Two spin-½ fermions in a double well, in one dimension

Two spin-½ fermions (ħ = m = 1) move in the continuum on the whole line, in the potential v(x) = −2.5/cosh²(x + 1.25) − 2.5/cosh²(x − 1.25). They have the Gaussian repulsion w(r) = exp(−4r²). E is the lowest singlet, and E′ the lowest triplet.

Bounds, including those on v, orbital energies and Onsager's cost, are rounded outwards (lower ones down, upper ones up). Gaps come from the printed numbers.

Cutting the line at ±6 with Neumann conditions can only lower E, and v ≥ −0.001 outside. With one or two particles out there, their repulsion dropped and the rest bounded as below, the energy is at least −1.877 − 0.001 = −1.878 or −2 × 0.001 = −0.002. So a lower bound for |x| < 6 holds on the whole line, up to −1.878.

Inside the cuts, orbitals 1 to 4 have energies of at least −1.8762, −1.5737, −0.5474, −0.0848. Dropping w gives E ≥ −2 × 1.8762 = −3.7524.

Onsager: w is positive definite, so the two particles with countercharges 0.4 and 0.4 at −1.25 and 1.25 have energy ≥ 0, self-terms included. In place of their repulsion, v gains 0.4w(|x + 1.25|) + 0.4w(|x − 1.25|), at a cost of ½(2 + 0.4² + 0.4²)w(0) + 0.16w(2.5) ≤ 1.161. The new levels inside the cuts give E ≥ −2 × 1.699 − 1.161 = −4.559, worse than dropping w.

A preliminary trial state gives E ≤ −3.6. Bazley's inequality w ≥ P[P(w + c)⁻¹P]⁻¹P − c holds for any projection P and shift c > 0. If P keeps the orbital products with energy under the cutoff −3.6 + c, all others stay at or above −3.6, and a finite matrix gives the bound. For the orbitals (1,1) alone, ⟨w⟩ ≈ 0.206 would become 1/2.583 − 0.3 ≈ 0.087 at c = 0.3. The cutoff −3.3 keeps (1,1) and (1,2), where 1/(w + 0.3) ≈ [[2.583, 0], [0, 2.035]]. From unrounded entries and orbital energies, H becomes [[−3.6652, 0], [0, −3.2582]], which gives −3.666. The best trial state's main configurations in the first eight orbitals have these uncertified weights.
orbitals | energy | in that matrix's lowest state | in the best trial state
(1,1) | −2 × 1.8762 = −3.7524 | 1.0000 | 0.9343
(2,2) | −2 × 1.5737 = −3.1474 | left out | 0.0614
(1,3) | −1.8762 − 0.5474 = −2.4236 | left out | 0.0019
(3,3) | −2 × 0.5474 = −1.0948 | left out | 0.0008
(2,4) | −1.5737 − 0.0848 = −1.6585 | left out | 0.0007
all others | – | under 0.0005 | 0.0009

Rayleigh–Ritz with walls at ±6 gives upper bounds, and gaps are relative to w's effect, 0.146.
c | cutoff | Neumann states | lower | upper | gap | time
0.3 | −3.3 | 2 | −3.67 | −3.54 | 89% | 30 ms
1.5 | −2.1 | 5 | −3.618 | −3.597 | 14% | 30 ms
3 | −0.6 | 17 | −3.6097 | −3.6019 | 5.3% | 30 ms
5 | 1.4 | 42 | −3.6073 | −3.6039 | 2.3% | 30 ms
10 | 6.4 | 106 | −3.60613 | −3.60542 | 0.49% | 40 ms
30 | 26.4 | 347 | −3.605918 | −3.605906 | 0.0082% | 0.12 s
Neumann cuts at ±2 give −4.058 inside and −3.596 outside, and walls there give −3.078. Neumann cuts at ±4 give −3.607 inside and −1.918 outside, and walls there give −3.605. Altogether −3.605918 ≤ E ≤ −3.605906.

The same method encloses the other state.
state | bound without w (inside the cuts) | main orbitals and weight | lower | upper | minus E
lowest triplet | −3.4499 | (1,2), over 99% | −3.4421956 | −3.4421876 | [0.1637104, 0.1637304]

Other repulsions give:
w | E | E′ − E
0.1 exp(−4r²) | [−3.73242, −3.73240] | [0.28343, 0.28347]
0.25 exp(−4r²) | [−3.70509, −3.70508] | [0.25729, 0.25732]
0.5 exp(−4r²) | [−3.66571, −3.66570] | [0.21983, 0.21985]
1.5 exp(−4r²) | [−3.56433, −3.56431] | [0.12558, 0.12562]